Nine impenetrable particles of unequal masses

Point particles of masses 3, 1, 2, 3, 1, 3, 3, 3 and 6 keep that order in a hard box of length 1. H = −Σ(1/mᵢ)∂ᵢ², and ψ vanishes at every contact, so this is a billiard in a 9-simplex. Bound its ground energy E, in units of π².

Bounds are rounded outwards (lower ones down, upper ones up). Percentages come from the printed bounds.

Equal masses m are free fermions with E = 285/m, and adding mass lowers E, so 95/2 ≤ E ≤ 285.

Let s₀, …, s₉ be the gaps. Their product φ is positive, and its local energy Hφ/φ, whose minimum is a lower bound (Barta), is 2/(3s₀s₁) + 2/(s₁s₂) + 1/(s₂s₃) + 2/(3s₃s₄) + 2/(s₄s₅) + 2/(3s₅s₆) + 2/(3s₆s₇) + 2/(3s₇s₈) + 1/(3s₈s₉). Apply AM–GM with the weights (5, 7, 5, 4, 8, 4, 5, 4, 4)/46. The resulting monomial is least at s = (5, 12, 12, 9, 12, 12, 9, 9, 8, 4)/92, so π²E ≥ 8×46³/(4⁴·5⁵·7⁷·8¹⁶·9²⁷·10⁵·12⁶⁰·15¹⁰·24⁴)^(1/46), or E ≥ 74.80.

Dropping the kinetic energy of every (k + 1)-th particle turns it into a wall that may stand anywhere. A block between walls costs e/length², and by Hölder the blocks together cost at least (Σ∛e)³. Unequal blocks are triangles and tetrahedra, certified by finite elements. Their e and all cube roots are rounded down.

k | frozen particles | blocks' masses and e | cost
1 | 1, 3, 5, 7, 9 | (1) 1; (3) 1/3; (3) 1/3; (3) 1/3 | (1 + 0.693 + 0.693 + 0.693)³ ≥ 29.18
1 | 2, 4, 6, 8 | (3) 1/3; (2) 1/2; (1) 1; (3) 1/3; (6) 1/6 | (0.693 + 0.793 + 1 + 0.693 + 0.550)³ ≥ 51.85
2 | 1, 4, 7 | (1, 2) 3.643; (1, 3) 3.111; (3, 6) 1.214 | (1.538 + 1.459 + 1.066)³ ≥ 67.07
2 | 2, 5, 8 | (3) 1/3; (2, 3) 2.062; (3, 3) 5/3; (6) 1/6 | (0.693 + 1.272 + 1.185 + 0.550)³ ≥ 50.65
2 | 3, 6, 9 | (3, 1) 3.111; (3, 1) 3.111; (3, 3) 5/3 | (1.459 + 1.459 + 1.185)³ ≥ 69.07
3 | 1, 5, 9 | (1, 2, 3) 8.116; (3, 3, 3) 14/3 | (2.009 + 1.671)³ ≥ 49.83
3 | 2, 6 | (3) 1/3; (2, 3, 1) 8.346; (3, 3, 6) 3.752 | (0.693 + 2.028 + 1.553)³ ≥ 78.07
3 | 3, 7 | (3, 1) 3.111; (3, 1, 3) 7.028; (3, 6) 1.214 | (1.459 + 1.915 + 1.066)³ ≥ 87.52
3 | 4, 8 | (3, 1, 2) 7.924; (1, 3, 3) 7.330; (6) 1/6 | (1.993 + 1.942 + 0.550)³ ≥ 90.21

Each particle moves in k of its k + 1 rows, so E ≥ 29.18 + 51.85 ≥ 81.03, E ≥ (67.07 + 50.65 + 69.07)/2 ≥ 93.39 and E ≥ (49.83 + 78.07 + 87.52 + 90.21)/3 ≥ 101.8. From above, try Πsᵃ, with a power a for each gap.

gap | adjacent Σ1/m | a | Σ(1/m)/(2a − 1) | mean s
s₀ | 1/3 | 5/4 | 2/9 | 3.5/40 = 0.088
s₁ | 1/3 + 1 = 4/3 | 7/4 | 8/15 | 4.5/40 = 0.113
s₂ | 1 + 1/2 = 3/2 | 7/4 | 3/5 | 4.5/40 = 0.113
s₃ | 1/2 + 1/3 = 5/6 | 3/2 | 5/12 | 4/40 = 0.100
s₄ | 1/3 + 1 = 4/3 | 7/4 | 8/15 | 4.5/40 = 0.113
s₅ | 1 + 1/3 = 4/3 | 7/4 | 8/15 | 4.5/40 = 0.113
s₆ | 1/3 + 1/3 = 2/3 | 3/2 | 1/3 | 4/40 = 0.100
s₇ | 1/3 + 1/3 = 2/3 | 3/2 | 1/3 | 4/40 = 0.100
s₈ | 1/3 + 1/6 = 1/2 | 5/4 | 1/3 | 3.5/40 = 0.088
s₉ | 1/6 | 1 | 1/6 | 3/40 = 0.075

With Σ(2a + 1) = 40 and the fourth column's sum, Dirichlet's integral gives π²E ≤ 39×38×(721/180)/4. A polynomial factor improves on it:

degree | terms | E ≤ | excess over 101.8 | time
0 | 1 | 150.4 | 48% | 9 ms
1 | 10 | 146.3 | 44% | 10 ms
2 | 55 | 136.9 | 34% | 10 ms
3 | 220 | 133.3 | 31% | 0.1 s

So 101.8 ≤ E ≤ 133.3, where the lower bound is that of k = 3. The last trial state has the mean gaps (0.077, 0.119, 0.124, 0.103, 0.119, 0.119, 0.096, 0.095, 0.085, 0.063).